A rotor, row by row in Fourier space

(a) A particle on a ring has H = (p − 1/4)² + V on 2π-periodic functions, with p = −i d/dθ and V = −4 cos θ − 2 cos 3θ. Enclose its lowest energy E₀.
(b) As in (a), with H = (p − 1/3)² + V.

Bounds are rounded outwards (lower ones down, upper ones up). Gaps and percentages come from the rounded numbers as printed.

(a) On e^(inθ), H has the diagonal dₙ = (n − 1/4)², with −2 at distance 1 and −1 at distance 3. For weights wₙ > 0, 2|ab| ≤ ta² + b²/t with t = wₘ/wₙ on each link shows that H ≥ E if (dₙ − E)wₙ ≥ Σ|Hₙₘ|wₘ, summed over m ≠ n, in every row. Start from w = 1 and raise the weights to the least integers that work.

For E = −7/2 the weights are 2, 3, 6, 9, 8, 5, 2 at n = −3, …, 3:
  n = −3: (225/16)·2 = 225/8 ≥ 2(1 + 3) + (1 + 9) = 18
  n = −2: (137/16)·3 = 411/16 ≥ 2(2 + 6) + (1 + 8) = 25
  n = −1: (81/16)·6 = 243/8 ≥ 2(3 + 9) + (1 + 5) = 30
  n = 0: (57/16)·9 = 513/16 ≥ 2(6 + 8) + (2 + 2) = 32
  n = 1: (65/16)·8 = 65/2 ≥ 2(9 + 5) + (3 + 1) = 32
  n = 2: (105/16)·5 = 525/16 ≥ 2(8 + 2) + (6 + 1) = 27
  n = 3: (177/16)·2 = 177/8 ≥ 2(5 + 1) + (9 + 1) = 22
Further out w = 1, the left side is at least 281/16 and the right at most 15. So E₀ ≥ −7/2 = −3.5.

For E = −10/3 the weights are 2, 3, 6, 13, 20, 17, 9, 4, 2 at n = −4, …, 4:
  n = −4: (1027/48)·2 = 1027/24 ≥ 2(1 + 3) + (1 + 13) = 22
  n = −3: (667/48)·3 = 667/16 ≥ 2(2 + 6) + (1 + 20) = 37
  n = −2: (403/48)·6 = 403/8 ≥ 2(3 + 13) + (1 + 17) = 50
  n = −1: (235/48)·13 = 3055/48 ≥ 2(6 + 20) + (2 + 9) = 63
  n = 0: (163/48)·20 = 815/12 ≥ 2(13 + 17) + (3 + 4) = 67
  n = 1: (187/48)·17 = 3179/48 ≥ 2(20 + 9) + (6 + 2) = 66
  n = 2: (307/48)·9 = 921/16 ≥ 2(17 + 4) + (13 + 1) = 56
  n = 3: (523/48)·4 = 523/12 ≥ 2(9 + 2) + (20 + 1) = 43
  n = 4: (835/48)·2 = 835/24 ≥ 2(4 + 1) + (17 + 1) = 28
Further out w = 1, the left side is at least 1243/48 and the right at most 16. So E₀ ≥ −10/3 > −3.334.

The amplitudes 1, 2, 4, 9, 14, 12, 6, 3, 1 from n = −4 give E₀ ≤ [289/16 + 169/4 + 81 + 2025/16 + 49/4 + 81 + 441/4 + 1089/16 + 225/16 − 4(2 + 8 + 36 + 126 + 168 + 72 + 18 + 3) − 2(9 + 28 + 48 + 54 + 42 + 12)]/(1 + 4 + 16 + 81 + 196 + 144 + 36 + 9 + 1) = −3129/976 < −3.205.

So −3.334 ≤ E₀ ≤ −3.205, a gap of 4.7% of the zero-point energy (2.77). Numerically (uncertified) E₀ ≈ −3.2271. On the same scale the lower bounds −3.500 and −3.334 miss it by 9.9% and 3.9%, and the upper by 0.80%.

(b) On e^(inθ), H has the diagonal dₙ = (n − 1/3)², with −2 at distance 1 and −1 at distance 3.

For E = −7/2 the weights are 2, 4, 8, 12, 11, 6, 3, 2 at n = −3, …, 4:
  n = −3: (263/18)·2 = 263/9 ≥ 2(1 + 4) + (1 + 12) = 23
  n = −2: (161/18)·4 = 322/9 ≥ 2(2 + 8) + (1 + 11) = 32
  n = −1: (95/18)·8 = 380/9 ≥ 2(4 + 12) + (1 + 6) = 39
  n = 0: (65/18)·12 = 130/3 ≥ 2(8 + 11) + (2 + 3) = 43
  n = 1: (71/18)·11 = 781/18 ≥ 2(12 + 6) + (4 + 2) = 42
  n = 2: (113/18)·6 = 113/3 ≥ 2(11 + 3) + (8 + 1) = 37
  n = 3: (191/18)·3 = 191/6 ≥ 2(6 + 2) + (12 + 1) = 29
  n = 4: (305/18)·2 = 305/9 ≥ 2(3 + 1) + (11 + 1) = 20
Further out w = 1, the left side is at least 401/18 and the right at most 15. So E₀ ≥ −7/2 = −3.5.

For E = −10/3 the weights are 2, 4, 9, 18, 29, 26, 14, 7, 3 at n = −4, …, 4:
  n = −4: (199/9)·2 = 398/9 ≥ 2(1 + 4) + (1 + 18) = 29
  n = −3: (130/9)·4 = 520/9 ≥ 2(2 + 9) + (1 + 29) = 52
  n = −2: (79/9)·9 = 79 ≥ 2(4 + 18) + (1 + 26) = 71
  n = −1: (46/9)·18 = 92 ≥ 2(9 + 29) + (2 + 14) = 92
  n = 0: (31/9)·29 = 899/9 ≥ 2(18 + 26) + (4 + 7) = 99
  n = 1: (34/9)·26 = 884/9 ≥ 2(29 + 14) + (9 + 3) = 98
  n = 2: (55/9)·14 = 770/9 ≥ 2(26 + 7) + (18 + 1) = 85
  n = 3: (94/9)·7 = 658/9 ≥ 2(14 + 3) + (29 + 1) = 64
  n = 4: (151/9)·3 = 151/3 ≥ 2(7 + 1) + (26 + 1) = 43
Further out w = 1, the left side is at least 226/9 and the right at most 23. So E₀ ≥ −10/3 > −3.334.

The amplitudes 1, 2, 4, 9, 14, 13, 7, 3, 1 from n = −4 give E₀ ≤ [169/9 + 400/9 + 784/9 + 144 + 196/9 + 676/9 + 1225/9 + 64 + 121/9 − 4(2 + 8 + 36 + 126 + 182 + 91 + 21 + 3) − 2(9 + 28 + 52 + 63 + 42 + 13)]/(1 + 4 + 16 + 81 + 196 + 169 + 49 + 9 + 1) = −15167/4734 < −3.203.

So −3.334 ≤ E₀ ≤ −3.203, a gap of 4.7% of the zero-point energy (2.77). Numerically (uncertified) E₀ ≈ −3.2271. On the same scale the lower bounds −3.500 and −3.334 miss it by 9.9% and 3.9%, and the upper by 0.87%.